Is the CCSD density matrix that of any state? Hydrogen selenide (H₂Se) with H1–Se–H2 at 150°, (8e, 6o)

The model geometry is C2v, with these bond lengths in Å: each Se–H 1.47. Angle: H1–Se–H2 91°. From there the angle H1–Se–H2 is set to 150°. H is the Coulomb Hamiltonian of 8 electrons in the 6 natural orbitals of a ¹A₁ CASSCF/cc-pVTZ solution, with 14 inner orbitals (7 a₁, 1 a₂, 3 b₁, 3 b₂) kept full. This finite model is defined by its integrals in double precision, and its lower bounds say nothing about the continuum.

Orbitals (C2v labels; main atomic weights):
1 (b₁): Se 4pπ
2 (a₁): on Se; Se 4s 78%, Se 4p 14%
3 (a₁): nonbonding; Se 4p 65%, H 1s 32%
4 (b₂): σ(Se–H); Se 4p 51%, H 1s 47%
5 (a₁): σ*(Se–H); H 1s 55%, Se 4p 21%
6 (b₂): σ*(Se–H); H 1s 49%, Se 4p 48%

The determinant Φ with occupations |222200⟩ lies at −2400.9673 hartree. E is H's lowest singlet eigenvalue, in millihartree (mEh) from there, and −E will be called the correlation energy. Which positivity conditions do the CCSD moments break, and does that take the CCSD energy below E?

Energy bounds are rounded outwards (lower ones down, upper ones up), and the Hartree–Fock, MP2, CCSD and CCSD(T) energies towards E. The bounds' gaps, and the percentages that follow, come from the printed numbers.

⟨H⟩ is linear in the one- and two-electron density matrices (the moments), so its minimum under conditions that every state obeys is a lower bound, here certified in interval arithmetic. The minimizing moments are called the optimum. With annihilators a, occupations n = a†a and their total N, ⟨B†B⟩ ≥ 0 for any linear combination B of monomials aa (D), a†a† (Q) or a†a (G). For aaa (T1) or a†aa (T2), the three-electron terms cancel in ⟨B†B + BB†⟩ ≥ 0. The moments are spin-invariant, and obey the sum rules ⟨X(N − 8)⟩ = ⟨XS_z⟩ = 0 for X = 1 or a†a.

Full CI (37 ¹A₁ functions) gives a state Ψ with the leading weights |222200⟩ 0.959, |221111⟩ 0.013, |220220⟩ 0.011, |222020⟩ 0.0097, |222002⟩ 0.0024, |022220⟩ 0.0011. Ψ proves E ≤ −42.828 and is numerically exact, so a lower bound's gap to that is its own slack. MP2, CCSD (iterated from the CISD amplitudes) and CCSD(T) are floating-point values for the same H, on the restricted Hartree–Fock solution that Φ relaxes to. Its HOMO–LUMO gap is 0.51 hartree. In mEh from Φ, it lies at −0.415, MP2 at −27.575, CCSD at −42.490 and CCSD(T) at −42.725.

The CCSD moments are symmetrized matrix elements between its left (Λ) and right states. They obey the sum rules and give its energy, but since the two states differ, squares need not be positive. Like the optima, they are uncertified. In this selection, n with no arrow counts both spins, and S is an orbital's spin.
rounded mean of | Ψ | CCSD | DQG+T1+T2 | DQG
n₁ | 1.998 | 1.998 | 1.998 | 1.997
n₂ | 1.997 | 1.997 | 1.997 | 1.995
n₃ | 1.961 | 1.962 | 1.961 | 1.958
n₄ | 1.961 | 1.962 | 1.961 | 1.961
n₅ | 0.059 | 0.058 | 0.060 | 0.063
n₆ | 0.023 | 0.023 | 0.023 | 0.025
a†₅↑a†₅↓a₃↓a₃↑ | −0.105 | −0.105 | −0.105 | −0.113
a†₅↑a†₅↓a₄↓a₄↑ | −0.097 | −0.095 | −0.097 | −0.097
a†₆↑a†₆↓a₄↓a₄↑ | −0.049 | −0.049 | −0.049 | −0.056
S₃·S₄ | −0.009 | −0.009 | −0.009 | −0.009
S₅·S₆ | −0.009 | −0.009 | −0.009 | −0.008

An eigenvalue is the least value of a condition's mean square over B with coefficients of norm 1. For the CCSD moments:
condition | eigenvalue | its operator B
D | −0.00003 | 0.99 a₆↓a₆↑ + …
Q | −0.00003 | 0.69 a†₃↑a†₄↓ − 0.69 a†₃↓a†₄↑ + 0.11 a†₂↑a†₄↓ − 0.11 a†₂↓a†₄↑ + …
G | −0.00004 | 0.97 a†₃↑a₆↓ − 0.24 a†₄↑a₅↓ + …
T1 | −0.00005 | 0.99 a₆↓a₆↑a₂↑ − 0.11 a₆↑a₅↓a₄↑ + …
T2 | −0.00015 | 0.37 n₅↓a₅↑ + 0.36 n₆↓a₅↑ − 0.33 a†₄↓a₆↑a₃↓ + 0.29 n₆↑a₅↑ − 0.28 a†₄↑a₆↑a₃↑ + …

CCSD violates Q, for example on orbitals 3 [nonbonding], 4 [σ(Se–H)] and 5, 6 [σ*(Se–H)]. Take B₁ = a†₅↑a†₆↓, B₂ = a†₅↓a†₆↑ and B₃ = a†₃↑a†₄↓.
rounded mean of | Ψ | CCSD
B₁†B₁ = (1−n₅↑)(1−n₆↓) = 1 − n₅↑ − n₆↓ + n₅↑n₆↓ | 0.965474 | 0.966018
B₂†B₂ = (1−n₅↓)(1−n₆↑) = 1 − n₅↓ − n₆↑ + n₅↓n₆↑ | 0.965474 | 0.966018
B₃†B₃ = (1−n₃↑)(1−n₄↓) = 1 − n₃↑ − n₄↓ + n₃↑n₄↓ | 0.006622 | 0.006369
B₁†B₂ = a₆↓a₅↑a†₅↓a†₆↑ = a†₅↓a†₆↑a₆↓a₅↑ | −0.006026 | −0.006067
B₁†B₃ = a₆↓a₅↑a†₃↑a†₄↓ = a†₃↑a†₄↓a₆↓a₅↑ | 0.049232 | 0.049064
B₂†B₃ = a₆↑a₅↓a†₃↑a†₄↓ = a†₃↑a†₄↓a₆↑a₅↓ | −0.061955 | −0.061636
For B = 3B₁ − 4B₂ − 61B₃, the last column gives ⟨B†B⟩ = 9×0.966018 + 16×0.966018 + 3721×0.006369 + 24×0.006067 − 366×0.049064 − 488×0.061636 = −0.040685, against 0.668984 in Ψ.

CCSD violates T2, for example on orbitals 2 [on Se], 3 [nonbonding], 4 [σ(Se–H)] and 5, 6 [σ*(Se–H)]. Take B₁ = a†₆↓a₃↑a₂↑, B₂ = a†₅↓a₄↑a₂↑, B₃ = a†₃↓a₆↑a₃↑ and B₄ = a†₃↓a₆↑a₂↑, with {B₂†, B₃} = 0 (braces are anticommutators).
rounded mean of | Ψ | CCSD
{B₁†, B₁} = n₂↑n₃↑(1−n₆↓) + (1−n₂↑)(1−n₃↑)n₆↓ = n₆↓ + n₂↑n₃↑ − n₂↑n₆↓ − n₃↑n₆↓ | 0.972256 | 0.972433
{B₂†, B₂} = n₂↑n₄↑(1−n₅↓) + (1−n₂↑)(1−n₄↑)n₅↓ | 0.962553 | 0.963183
{B₃†, B₃} = n₃↑(1−n₃↓)n₆↑ + (1−n₃↑)n₃↓(1−n₆↑) | 0.005185 | 0.005189
{B₄†, B₄} = n₂↑(1−n₃↓)n₆↑ + (1−n₂↑)n₃↓(1−n₆↑) | 0.003713 | 0.003558
{B₁†, B₂} = −[n₂↑ + (1−n₂↑)]a†₃↑a†₅↓a₆↓a₄↑ = −a†₃↑a†₅↓a₆↓a₄↑ | −0.006315 | −0.006337
{B₁†, B₃} = [n₃↑ + (1−n₃↑)]a†₂↑a†₃↓a₆↓a₆↑ = a†₂↑a†₃↓a₆↓a₆↑ | −0.011071 | −0.011018
{B₁†, B₄} = −[n₂↑ + (1−n₂↑)]a†₃↑a†₃↓a₆↓a₆↑ = −a†₃↑a†₃↓a₆↓a₆↑ | 0.031343 | 0.032354
{B₂†, B₄} = −[n₂↑ + (1−n₂↑)]a†₃↓a†₄↑a₆↑a₅↓ = −a†₃↓a†₄↑a₆↑a₅↓ | −0.049232 | −0.049064
{B₃†, B₄} = [(1−n₃↓)n₆↑ − n₃↓(1−n₆↑)]a†₃↑a₂↑ = −(n₃↓ − n₆↑)a†₃↑a₂↑ | −0.000690 | −0.000705
For B = 2B₁ − 3B₂ − 4B₃ − 58B₄, the last column gives ⟨B†B + BB†⟩ = 4×0.972433 + 9×0.963183 + 16×0.005189 + 3364×0.003558 + 12×0.006337 + 16×0.011018 − 232×0.032354 − 348×0.049064 − 464×0.000705 = −0.044673, against 0.653937 in Ψ.

The lower bounds L are:
conditions | L | gap over −E | seconds
DQ | −71.851 | 68% | 0.07
DQG | −44.499 | 3.9% | 0.09
DQG+T1 | −43.597 | 1.8% | 0.2
DQG+T1+T2 | −42.836 | 0.019% | 0.6
Each comes with an identity ⟨H⟩ − L = a sum of squares, which holds for any moments that obey the sum rules. Split by condition, the certificates found give, in mEh:
certificate | moments | D | Q | G | T1 | T2 | rounding | ⟨H⟩ − L
DQ | Ψ | 6.135 | 22.887 | – | – | – | 0.001 | 29.023
DQ | CCSD | 6.220 | 23.141 | – | – | – | 0.000 | 29.361
DQG | Ψ | 0.159 | 0.528 | 0.983 | – | – | 0.001 | 1.671
DQG | CCSD | 0.206 | 0.567 | 1.236 | – | – | 0.000 | 2.009
DQG+T1 | Ψ | 0.000 | 0.142 | 0.369 | 0.257 | – | 0.001 | 0.769
DQG+T1 | CCSD | 0.000 | 0.185 | 0.555 | 0.367 | – | 0.000 | 1.107
DQG+T1+T2 | Ψ | 0.000 | 0.001 | 0.000 | 0.000 | 0.007 | 0.000 | 0.008
DQG+T1+T2 | CCSD | 0.000 | 0.018 | 0.000 | 0.000 | 0.329 | −0.001 | 0.346

CCSD is at least 0.338 mEh above E (about 0.79% of −E), although no state has its moments. CCSD(T) is at least 0.103 mEh above E (about 0.24% of −E). MP2 is at least 15.253 mEh above E (about 36% of −E).